Limits on short-range order in an alloy on the cation lattice of the Th₃P₄ structure type

The infinite cation lattice of the Th₃P₄ structure type has sites (1,0,−2), (−2,1,0), (2,3,0), (0,−2,1), (3,0,2), (0,2,3), repeated with periods (4,4,4), (4,−4,4) and (−4,4,4), with metric R² = x² + y² + z². A fraction θ of the sites hold solute atoms (n = 1), and the rest host atoms (n = 0). Each symmetry class of pairs has a mean P = ⟨nᵢnⱼ⟩ and a Warren–Cowley parameter α = (P − θ²)/(θ − θ²).

class | R² | example | pairs per site
1 | 14 | (−2,1,0) to (0,−2,1) | 4
2 | 20 | (−2,1,0) to (2,3,0) | 2
3 | 30 | (−2,1,0) to (3,0,2) | 4
4 | 46 | (6,1,0) to (0,−2,1) | 4

Bound α₄ from both sides, over all arrangements with (θ, α₁, α₂, α₃) = (1/5, 0.05, −0.2, 0.25), (1/2, 0.25, −0.05, 0.35) or (1/4, −0.05, 0.7, −0.2).

An inequality that holds in every state of a small cluster can be averaged over all the cluster's symmetry images. That makes it a linear constraint on the moments (θ, P₁, P₂, P₃, P₄) in any configuration, periodic or not. Below, a, b, c, … are the values on a cluster's sites, in order, and brackets give the classes of their pairs. Coexisting domains of periodic structures attain any weighted mean of their moments.

For (1/5, 0.05, −0.2, 0.25), P = (1 + 4α)/25.
Trivially P₁ ≥ 0, so α₁ ≥ −1/4. Let I be the pure host, with moments (0, 0, 0, 0, 0). Let II be solute atoms only at (6,1,0), (2,3,0), (0,−2,1), (−5,0,2), (−3,4,2), (4,2,5), with periods (8,8,0), (8,0,8), (0,8,8) (24-site cell, space group I-4), with moments (1/4, 0, 1/24, 1/8, 1/8). The mixture (1/5) I + (4/5) II attains it.
On the pair a (−2,1,0), b (0,−2,1) [in class 1], L₁ = ⟨b(1−a)⟩ = θ − P₁ ≥ 0.
P₁ = θ − L₁ ≤ 1/5, so α₁ ≤ 1. Let III be the pure solute, with moments (1, 1, 1, 1, 1). The mixture (4/5) I + (1/5) III attains it.

Now fix α₁ = 0.05, so that P₁ = 6/125.
Trivially P₂ ≥ 0, so α₂ ≥ −1/4. Let IV be solute atoms only at (−4,2,−3), (4,2,−3), (1,0,−2), (2,−5,0), (5,4,2), (0,2,3), (−2,1,8), with periods (12,4,−4), (4,4,12), (−4,12,4) (48-site cell, space group P1), with moments (7/48, 1/192, 0, 11/192, 0). Let V be solute atoms only where x + y − z ≡ 3 mod 4 (6-site cell, space group R3), with moments (1/2, 1/4, 0, 1/4, 1/4). The mixture (7/125) I + (96/125) IV + (22/125) V attains it.
On (−2,1,0), (2,3,0) [in class 2], L₂ = ⟨b(1−a)⟩ = θ − P₂ ≥ 0.
P₂ = θ − L₂ ≤ 1/5, so α₂ ≤ 1. Let VI be solute atoms only where y ≡ 1 mod 2 (6-site cell, space group I-42d), with moments (1/3, 0, 1/3, 0, 0). The mixture (62/125) I + (57/125) VI + (6/125) III attains it.

Now fix α₂ = −0.2, so that P₁ = 6/125 and P₂ = 1/125.
Trivially P₃ ≥ 0, so α₃ ≥ −1/4. Let VII be solute atoms only at (3,0,−6), (4,2,−3), (2,−5,0), (−2,1,0), (5,−4,2), (0,2,3), with periods (4,4,4), (−4,12,−4), (−4,−4,12) (24-site cell, space group R3c), with moments (1/4, 1/16, 0, 0, 1/16). The mixture (26/125) I + (96/125) VII + (3/125) VI attains it.
On the triangle a (1,0,−2), b (2,−5,0), c (3,0,2) [ac in class 2; ab, bc in 3], the integer N = a−b+c has ⟨N⟩ = θ and ⟨N²⟩ = 3θ + 2P₂ − 4P₃, so N(N−1) ≥ 0 gives L₃ = θ + P₂ − 2P₃ ≥ 0.
P₃ = (θ + P₂ − L₃)/2 ≤ 13/125, so α₃ ≤ 2/5. Let VIII be solute atoms only at (4,2,−3), (1,0,−2), (6,1,0), (−5,0,2), (0,2,3), (−2,−1,4), with periods (4,4,4), (−4,12,−4), (−4,−4,12) (24-site cell, space group R3c), with moments (1/4, 1/16, 0, 1/8, 1/16). Let IX be solute atoms only where 4x + y + z ≡ 1, 11, 18, 21, 22, 23 mod 24 (18-site cell, space group P3₁), with moments (1/3, 1/24, 1/12, 5/24, 1/8). The mixture (31/125) I + (16/25) VIII + (12/125) IX + (2/125) V attains it.

Now fix α₃ = 0.25, so that P₁ = 6/125, P₂ = 1/125 and P₃ = 2/25.
Trivially P₄ ≥ 0, so α₄ ≥ −1/4. Let X be solute atoms only at (−4,2,−3), (4,2,−3), (1,0,−2), (2,−5,0), (6,1,0), (0,−10,1), (5,4,2), (0,2,3), (−1,4,6), (−2,1,8), with periods (12,4,−4), (4,4,12), (−4,12,4) (48-site cell, space group P1), with moments (5/24, 5/96, 1/96, 7/96, 1/192). Let XI be solute atoms only at (4,2,−3), (−1,4,−2), (−10,1,0), (2,3,0), (−8,−2,1), (5,4,2), (0,2,3), (−4,−2,7), (−2,1,8), with periods (0,8,0), (4,4,12), (16,0,−8) (42-site cell, space group C2), with moments (3/14, 1/28, 0, 1/14, 0). Let XII be solute atoms only at (−1,4,−10), (4,−2,−9), (6,1,−8), (6,7,−4), (4,2,−3), (−1,4,−2), (7,4,−2), (4,−10,−1), (2,−5,0), (2,3,0), (−2,9,0), (0,−10,1), (−5,0,2), (3,0,2), (−3,12,2), (0,−6,3), (0,2,3), (8,2,3), (10,−3,4), (−2,−1,4), (2,13,4), (1,−8,6), (9,0,6), (−4,−2,7), (0,−2,9), (3,0,10), with periods (8,8,8), (8,8,−16), (8,−16,8) (108-site cell, space group P1), with moments (13/54, 1/16, 1/54, 11/108, 5/216). The mixture (101/875) I + (288/875) X + (18/125) XI + (216/875) XII + (144/875) VIII only reaches −39/280.
On (6,1,0), (0,−2,1), (0,2,3) [bc in 2; ab, ac in 4], (b+c−a)(b+c−a−1) ≥ 0 gives L₄ = θ + P₂ − 2P₄ ≥ 0.
P₄ = (θ + P₂ − L₄)/2 ≤ 13/125, so α₄ ≤ 2/5. Let XIII be solute atoms only where 4x + y + z ≡ 3, 5, 22 mod 24 (18-site cell, space group P3₂), with moments (1/6, 0, 0, 1/24, 1/12). Let XIV be solute atoms only at (1,0,−2), (−1,4,−2), (4,6,−1), (6,1,0), (0,−2,1), (−5,0,2), (−3,4,2), (0,2,3), (2,−3,4), (2,5,4), (4,2,5), with periods (8,8,0), (8,0,8), (0,8,8) (24-site cell, space group I-4), with moments (11/24, 1/8, 1/6, 7/24, 7/24). The mixture (73/325) I + (888/1625) XIII + (24/1625) II + (72/1625) XIV + (276/1625) V only reaches 51/130. These bounds on α₄ span 52% of a lone pair's range, −1/4 to 1.

For (1/2, 0.25, −0.05, 0.35), P = (1 + α)/4, so P₁ = 5/16, P₂ = 19/80 and P₃ = 27/80.
On a (4,2,−3), b (1,0,−2), c (−1,4,−2), d (−2,1,0), e (2,3,0), f (0,6,1), g (3,0,2) [ab, ae, bd, be, cd, ce, cf, ef, eg in 1; bc, bg, de in 2; ac, ag, df, dg in 3; ad, bf, fg in 4; af, cg in a further class 5, with R² = 48], N = b+c+f+g−a−d−e has ⟨N⟩ = θ and ⟨N²⟩ = 7θ − 10P₁ + 6P₂ − 8P₃ + 6P₄, so N(N−1) ≥ 0 gives L₅ = 3θ − 5P₁ + 3P₂ − 4P₃ + 3P₄ ≥ 0.
P₄ = (5P₁ + 4P₃ + L₅ − 3θ − 3P₂)/3 ≥ 7/30, so α₄ ≥ −1/15. Let XV be solute atoms only at (0,6,−7), (0,−6,−5), (−2,−1,−4), (2,5,−4), (4,2,−3), (1,−8,−2), (1,0,−2), (−1,4,−2), (1,8,−2), (4,6,−1), (2,−5,0), (2,3,0), (−2,9,0), (0,−10,1), (5,4,2), (0,2,3), (1,−8,6), (−2,1,8), with periods (8,0,0), (4,12,12), (4,12,−12) (54-site cell, space group I-4), with moments (1/3, 7/54, 1/18, 1/6, 2/27). Let XVI be solute atoms only at (0,2,−5), (−2,1,0), (2,3,0), (0,−2,1), (−5,0,2), (3,0,2), (−3,4,2), (5,4,2), (0,2,3), (−2,−1,4), (2,5,4), (0,−2,9), with periods (0,8,0), (12,4,−4), (4,4,12) (30-site cell, space group C2), with moments (2/5, 11/60, 1/5, 13/60, 1/20). Let XVII be host atoms only at (0,2,−5), (−7,0,−2), (1,0,−2), (−1,4,−2), (−10,1,0), (−2,1,0), (2,3,0), (0,−2,1), (−5,0,2), (0,2,3), (4,2,5), (2,3,8), with periods (0,8,0), (12,4,−4), (4,4,12) (30-site cell, space group C2), with moments (3/5, 23/60, 2/5, 5/12, 1/4). The mixture (27/56) XV + (1/28) XVI + (6/35) V + (5/28) XVII + (37/280) III only reaches 1/35.
P₄ = (θ + P₂ − L₄)/2 ≤ 59/160, so α₄ ≤ 19/40. Let XVIII be solute atoms only where x + y − 2z ≡ 0, 1, 11 mod 12 (18-site cell, space group Cc), with moments (1/3, 1/18, 1/9, 5/36, 2/9). Let XIX be solute atoms only where z ≡ 0 mod 3 (18-site cell, space group I-42d), with moments (1/3, 1/9, 1/9, 0, 2/9). The mixture (61/720) I + (13/40) XVIII + (3/160) XIX + (67/180) V + (287/1440) III attains it. These bounds on α₄ span 27% of a lone pair's range, −1 to 1.

For (1/4, −0.05, 0.7, −0.2), P = (1 + 3α)/16, so P₁ = 17/320, P₂ = 31/160 and P₃ = 1/40.
Trivially P₄ ≥ 0, so α₄ ≥ −1/3. Let XX be solute atoms only at (−1,4,−10), (0,6,−7), (6,−1,−4), (2,5,−4), (4,2,−3), (4,6,−1), (−2,1,0), (2,3,0), (0,2,3), (1,0,6), (−1,4,6), (4,−2,7), (3,0,10), (−3,4,10), (5,4,10), (4,2,13), (1,0,14), with periods (8,8,0), (8,−8,0), (8,0,24) (72-site cell, space group C2), with moments (17/72, 11/144, 1/12, 0, 1/24). Let XXI be solute atoms only where x + y + z ≡ 0 mod 3 (18-site cell, space group P3c1), with moments (1/3, 1/6, 1/6, 1/12, 0). The mixture (419/1760) I + (9/220) XX + (741/1760) VI + (3/10) XXI only reaches −107/330.
On (6,1,0), (2,3,0), (0,−2,1) [ab in 2; bc in 3; ac in 4], (b+c−a)(b+c−a−1) ≥ 0 gives L₆ = θ − P₂ + P₃ − P₄ ≥ 0.
P₄ = θ − P₂ + P₃ − L₆ ≤ 13/160, so α₄ ≤ 1/10. The mixture (3/10) I + (27/64) VI + (81/320) XIX + (1/40) III attains it. These bounds on α₄ span 33% of a lone pair's range, −1/3 to 1.

The searches whose results were kept took 2 s.